12 repelling beads joined by 13 springs into two beads bridged by strands of 3, 5 and 5 springs

Classical beads a to l move in three dimensions. Each of the springs ab, ah, bc, bl, cd, de, ef, ei, fg, gh, ij, jk, kl has the energy r²/2, and each of the 66 pairs of beads adds 1/r, r being their distance. Springs can cross. Enclose the lowest energy E₀.

Bounds are rounded outwards (lower ones down, upper ones up), the best c down, and energies in other dimensions up. Gaps come from the printed bounds.

For any w > 0, 1/r ≥ m(w) − wr²/2 with m = (3/2)w^(1/3), and equality at w = 1/r³. Giving each pair a weight w leaves Σ m(w) plus a quadratic form in the positions, with the matrix Ω = L − L(w), where L is the springs' graph Laplacian and L(w) that of the weights. So Ω ⪰ 0 proves E₀ ≥ Σ m(w).

Equal weights. The degrees are 2, 3, 2, 2, 3, 2, 2, 2, 2, 2, 2, 2, and det(λ − L) = λ(λ − 2)(λ² − 3λ + 1)(λ² − 4λ + 2)(λ² − 5λ + 3)(λ² − 5λ + 5)(λ² − 7λ + 11). Its lowest nonzero root, 0.382, must cover the eigenvalue 12w of L(w), so w = 0.03183 (rounded down) and E₀ ≥ 31.37.

Paths. There are 13, 16, 19, 14, 4 pairs at graph distances D = 1, 2, 3, 4, 5. Try w = c/D³. By Cauchy–Schwarz a pair's r² is at most D times the sum of r² along a shortest path, so it loads each spring there by c/D², shared equally among such paths. The loads, divided by c, are
ab bl ef ei: 1 + 3/4 + 5/9 + 5/16 + 2/25 = 2.6981
bc de: 1 + 3/4 + 5/9 + 4/16 + (2/3)/25 = 2.5822
cd: 1 + 2/4 + 5/9 + 4/16 + (2/3)/25 = 2.3322
ah fg ij kl: 1 + 2/4 + 4/9 + 4/16 + (5/3)/25 = 2.2611
gh jk: 1 + 2/4 + 3/9 + 4/16 + (5/3)/25 = 2.15
Loads up to 1 keep Ω ⪰ 0, so c ≈ 0.3706. The unrounded c gives m ≈ 1.0775, 0.5387, 0.3592, 0.2694, 0.2155 and E₀ ≥ 34.08. Testing Ω directly allows c = 0.4726, for 36.96.

Free weights. E is convex in the Gram matrix of the beads, so its minimum in 11 dimensions is easy to find, and its unrounded distances give the best w, here rounded down.
pairs | D | r | w | m
ab bl ef ei | 1 | 1.501 | 0.295 | 0.9985
ah fg ij kl | 1 | 1.372 | 0.387 | 1.0931
bc de | 1 | 1.402 | 0.362 | 1.0690
cd | 1 | 1.353 | 0.403 | 1.1080
gh jk | 1 | 1.338 | 0.417 | 1.1206
ac cl df di | 2 | 2.317 | 0.0803 | 0.6471
ag fh ik jl | 2 | 2.474 | 0.066 | 0.6062
al fi | 2 | 2.794 | 0.0458 | 0.5367
bd ce | 2 | 2.507 | 0.0634 | 0.5981
bh bk eg ej | 2 | 2.687 | 0.0515 | 0.5581
ad cf ci dl | 3 | 3.108 | 0.0333 | 0.4826
af il | 3 | 3.171 | 0.0313 | 0.4727
ak fj gi hl | 3 | 3.872 | 0.0172 | 0.3872
be | 3 | 3.192 | 0.0307 | 0.4697
bg bj eh ek | 3 | 3.389 | 0.0256 | 0.4421
ch ck dg dj | 3 | 3.071 | 0.0345 | 0.4883
ae bf bi el | 4 | 3.518 | 0.0229 | 0.4260
aj fk gl hi | 4 | 4.386 | 0.0118 | 0.3415
cg cj dh dk | 4 | 3.353 | 0.0265 | 0.4472
gj hk | 4 | 4.694 | 0.00966 | 0.3195
ai fl | 5 | 4.226 | 0.0132 | 0.3545
gk hj | 5 | 4.881 | 0.0086 | 0.3073
Ω has the diagonal 0.996, 1.754, 0.822, 0.822, 1.754, 0.996, 0.945, 0.945, 0.996, 0.945, 0.945, 0.996, and exact elimination finds only the positive pivots 0.996, 1.25, 0.547, 0.243, 0.463, 0.540, 0.398, 0.002, 0.140, 0.02, 0.008. So E₀ ≥ 38.806. Weights of 14 digits (0.01 s) give 38.826423, and with the best of 150 descents in 3D,
38.826423 ≤ E₀ ≤ 38.826424.

Relative to the upper bound, the gap is 19% with equal weights, 12% with paths, 4.8% with the best c and under 0.0001% with free weights. The relaxed optimum spans 3 dimensions (numerically), with Σx² = 29.8, 17.9, 5.67 along its principal axes. The best energies found in 1D (56.6104) and in 2D (39.2652) obey the same bound.